Bound states of a network with twelve attractive vertices and three leads

The wires are AB, AC, BE, BK, BN, CD, CF, DL, EG, EH, FG, FI, HJ, IK, IL, LM, MN of length 1. Half-infinite leads start at H, J and N. A continuous ψ has the energy ∫ψ′² + Σαψ(vertex)², with α = −1 at A, B, C, D, F, G, I, J, K, L, M and N; α = 0 at E and H. Count the levels λ = −κ² below the continuum, and bound them.

Bounds on λ and κ are rounded outwards (lower ones down, upper ones up), and for the supersolution κ coth κℓ is rounded down and κ/sinh κℓ up. Percentages and factors come from the printed bounds, and are rounded up.

For given vertex values, named after the vertices, the least energy is approached with ψ linear on the wires and nearly constant on the leads:

A² + 3B² + 2C² + D² + 3E² + 2F² + G² + 2H² + 2I² + K² + 2L² + M² + N² − 2AB − 2AC − 2BE − 2BK − 2BN − 2CD − 2CF − 2DL − 2EG − 2EH − 2FG − 2FI − 2HJ − 2IK − 2IL − 2LM − 2MN
= (A − B − C)² + (D − C − L)² + (G − E − F)² + 2(H − E/2 − J/2)² − (1/2)(J + E)² + 2(E − B/2 − F/2)² + (K − B − I)² + (M − L − N)² + (1/2)(F − B − 2C − 2I)² − 2(C + B + I + L/2)² + I² + 2(B + L/2 − N/2)² − (1/2)(N + L)² + (1/2)L².

With three negative squares, there are exactly three negative levels.

Cutting every wire at its midpoint lowers all levels, and forcing ψ = 0 at a vertex's neighbours raises the lowest. Either way, each attractive vertex is left at the centre of a star, whose κ solves one equation.

vertex | cut star | pinned star
A, D, G, K, M | κ[2 tanh(κ/2)] = 1, κ ≤ 1.044 | unbound: Σ1/ℓ = 2 ≥ 1
B | κ[4 tanh(κ/2)] = 1, κ ≤ 0.723 | unbound: Σ1/ℓ = 4 ≥ 1
C, F, I, L | κ[3 tanh(κ/2)] = 1, κ ≤ 0.84 | unbound: Σ1/ℓ = 3 ≥ 1
J | κ[1 + tanh(κ/2)] = 1, κ ≤ 0.739 | unbound: Σ1/ℓ = 1 ≥ 1
N | κ[1 + 2 tanh(κ/2)] = 1, κ ≤ 0.624 | unbound: Σ1/ℓ = 2 ≥ 1

So λ₁ ≥ −1.09. No pinned star binds, though the network does.

For given vertex values, the least energy plus κ²∫ψ² is a quadratic form. Its matrix Q has the diagonal α + κ×(leads) + Σκ coth κℓ and the off-diagonals −κ/sinh κℓ. At κ = 0.88, (κ coth κℓ, κ/sinh κℓ) is (1.245, 0.882) for ℓ = 1. Rounded down and applied to (41, 27, 41, 50, 15, 35, 30, 5, 37, 4, 38, 41, 40, 25), Q gives

A: 1.490×41 − 0.882×(27 + 41) = 1.114
B: 3.980×27 − 0.882×(41 + 15 + 38 + 25) = 2.502
C: 2.735×41 − 0.882×(41 + 50 + 35) = 1.003
D: 1.490×50 − 0.882×(41 + 41) = 2.176
E: 3.735×15 − 0.882×(27 + 30 + 5) = 1.341
F: 2.735×35 − 0.882×(41 + 30 + 37) = 0.469
G: 1.490×30 − 0.882×(15 + 35) = 0.6
H: 3.370×5 − 0.882×(15 + 4) = 0.092
I: 2.735×37 − 0.882×(35 + 38 + 41) = 0.647
J: 1.125×4 − 0.882×5 = 0.09
K: 1.490×38 − 0.882×(27 + 37) = 0.172
L: 2.735×41 − 0.882×(50 + 37 + 40) = 0.121
M: 1.490×40 − 0.882×(41 + 25) = 1.388
N: 2.370×25 − 0.882×(27 + 40) = 0.156

Such a positive vector with no negative row (a supersolution) makes Q positive semidefinite, so λ₁ ≥ −0.7744. In general Q has one negative pivot for each level below −κ². Take the pivots from A to N.

At κ = 0.866 they are 1.48, 3.42, 2.10, 1.10, 3.47, 2.21, 0.881, 3.06, 2.21, 0.847, 0.784, 1.06, 0.738, 0.033, and at 0.865 the negative one is N's −0.014, so −0.7500 ≤ λ₁ ≤ −0.7482.
At κ = 0.432 they are 1.12, 2.41, 1.06, 0.233, 2.28, −3.08, 1.54, 2.27, 2.30, 0.075, 0.769, 1.18, 0.329, 0.014, and at 0.431 the negative ones are F's −3.2 and N's −0.019, so −0.18663 ≤ λ₂ ≤ −0.18576.
At κ = 0.334 they are 1.07, 2.25, 0.855, −0.053, 6.34, 11.8, 0.906, 2.04, 2.02, −0.103, 0.644, 1.78, 0.533, 0.0019, and at 0.333 the negative ones are D's −0.056, J's −0.11 and N's −0.0037, so −0.11156 ≤ λ₃ ≤ −0.11088.

Against those upper bounds, κ² of the deepest cut stars overstates the binding energies by at most 46%, a factor of 5.9 and a factor of 9.9, and the supersolution, with κ set just above the numerical ground state's, overstates the first by at most 3.6%.

With R the inverse of the zero-energy form's matrix, changing one α by −1/Rᵥᵥ makes that form singular, and a level passes through zero.

vertex | α | Rᵥᵥ | the count becomes
A | −1 | 2 | 4 for α < −3/2
B | −1 | 2 | 4 for α < −3/2
C | −1 | 1 | 4 for α < −2
D | −1 | 6 | 4 for α < −7/6 ≈ −1.17
E | 0 | 1 | 4 for α < −1
F | −1 | 0 | 3 for every α
G | −1 | 2 | 4 for α < −3/2
H | 0 | 0 | 3 for every α
I | −1 | 1 | 4 for α < −2
J | −1 | −1 | 2 for α ≥ 0
K | −1 | 4 | 4 for α < −5/4
L | −1 | 2 | 4 for α < −3/2
M | −1 | −1 | 2 for α ≥ 0
N | −1 | 0 | 3 for every α